Sharing the kinetic energy among the terms of the potential 0.5r^(3/2) + r⁶ in four dimensions

In the continuum in four dimensions, H = −∇² + V(r) (ħ = 1, mass ½), with V(r) = 0.5r^(3/2) + r⁶. Bound the lowest level E for ℓ = 0, ℓ = 2 and ℓ = 4 by splitting H into two one-term problems. Errors, in brackets, are relative to the kinetic energy.

Bounds are rounded outwards (lower ones down, upper ones up), and the scaled levels ε are rounded down. Errors come from the printed numbers.

Give each term a share x of T = −∇². The lowest level of a sum is at least the sum of the lowest levels, which by scaling are 0.5^(4/7) x^(3/7) ε for 0.5r^(3/2) and x^(3/4) ε for r⁶. Each ε is the level for coefficients of unit size. It depends on λ, where the centrifugal term is (λ² − ¼)/r². Validated node counts bound ε from below. The best shares make ⟨T⟩ equal in the pieces' own ground states. Next, λ²/r² can have its own shares y, so that a piece's kinetic part is proportional to x(−d²/dr² − 1/(4r²)) + yλ²/r², and its own λ is λ√(y/x). The best y make the pieces agree on ⟨1/r²⟩ too. Moments are uncertified, as is a piece's slack, which is its energy in the true state minus its lowest level. Errors are measured from the middle of the true level's interval.

For ℓ = 0, λ = 1, and the true level has 6.73121 < E < 6.73122, ⟨T⟩ ≈ 4.81 and ⟨1/r²⟩ ≈ 2.13. With ε = 3.49335 and 6.29849, equal shares give 1.747 + 3.745, or E ≥ 5.49 (26%), and ⟨T⟩ ≈ 1.50 and 5.62. Shares 0.065 and 0.935 give 0.7286 + 5.9889, or E ≥ 6.717 (0.30%), with ⟨T⟩ ≈ 4.80 and 4.80, and ⟨1/r²⟩ ≈ 2.47 and 2.10. With both kinds of share:
term | x | y | own λ | ε | level | ⟨1/r²⟩ | share of slack
0.5r^(3/2) | 0.049 | 0.0873 | 1.3348 | 4.00315 | 0.73967 | 2.13 | 95%
r⁶ | 0.951 | 0.9127 | 0.97966 | 6.21457 | 5.98476 | 2.13 | 5%
This sums to E ≥ 6.7244 (0.14%), so y removes 52% of the error. The radial function exp(−½(r/b)²) has ⟨H⟩ ≈ 2/b² + 0.80418b^(3/2) + 24b⁶. At b = 0.634 that is 4.976 + 0.406 + 1.559, so E ≤ 6.95 (4.5%). The radial function exp(−½(r/b)^2.7) has ⟨H⟩ ≈ 3.28431/b² + 0.57364b^(3/2) + 4.72891b⁶. At b = 0.826 that is 4.8138 + 0.4306 + 1.5019, so E ≤ 6.747 (0.33%).

For ℓ = 2, λ = 3, and the true level has 16.66609 < E < 16.66610, ⟨T⟩ ≈ 12.2 and ⟨1/r²⟩ ≈ 0.937. With ε = 6.4089 and 16.0508, equal shares give 3.20 + 9.54, or E ≥ 12.7 (33%), and ⟨T⟩ ≈ 2.75 and 14.3. Shares 0.037 and 0.963 give 1.0499 + 15.6033, or E ≥ 16.653 (0.11%), with ⟨T⟩ ≈ 12.2 and 12.2, and ⟨1/r²⟩ ≈ 1.03 and 0.934. With both kinds of share:
term | x | y | own λ | ε | level | ⟨1/r²⟩
0.5r^(3/2) | 0.022 | 0.0444 | 4.2619 | 8.13254 | 1.06615 | 0.937
r⁶ | 0.978 | 0.9556 | 2.9654 | 15.8593 | 15.59690 | 0.938
This sums to E ≥ 16.6630 (0.025%), so y removes 76% of the error. The radial function r² exp(−½(r/b)^2.7) has ⟨H⟩ ≈ 7.528755/b² + 0.877279b^(3/2) + 16.4688b⁶. At b = 0.787 that is 12.15552 + 0.61249 + 3.91300, so E ≤ 16.682 (0.13%).

For ℓ = 4, λ = 5, and the true level has 29.05668 < E < 29.05669, ⟨T⟩ ≈ 21.4 and ⟨1/r²⟩ ≈ 0.673. With ε = 9.1124 and 28.3157, equal shares give 4.556 + 16.837, or E ≥ 21.3 (36%), and ⟨T⟩ ≈ 3.91 and 25.3. Shares 0.0255 and 0.9745 give 1.2726 + 27.7724, or E ≥ 29.045 (0.055%), with ⟨T⟩ ≈ 21.4 and 21.4, and ⟨1/r²⟩ ≈ 0.720 and 0.672. With both kinds of share:
term | x | y | own λ | ε | level | ⟨1/r²⟩
0.5r^(3/2) | 0.014 | 0.029 | 7.1962 | 11.9339 | 1.28899 | 0.674
r⁶ | 0.986 | 0.971 | 4.9618 | 28.0611 | 27.76594 | 0.673
This sums to E ≥ 29.0549 (0.0083%), so y removes 85% of the error. The radial function r⁴ exp(−½(r/b)^2.8) has ⟨H⟩ ≈ 13.2554/b² + 1.05929b^(3/2) + 29.1655b⁶. At b = 0.787 that is 21.4015 + 0.7396 + 6.9298, so E ≤ 29.071 (0.067%).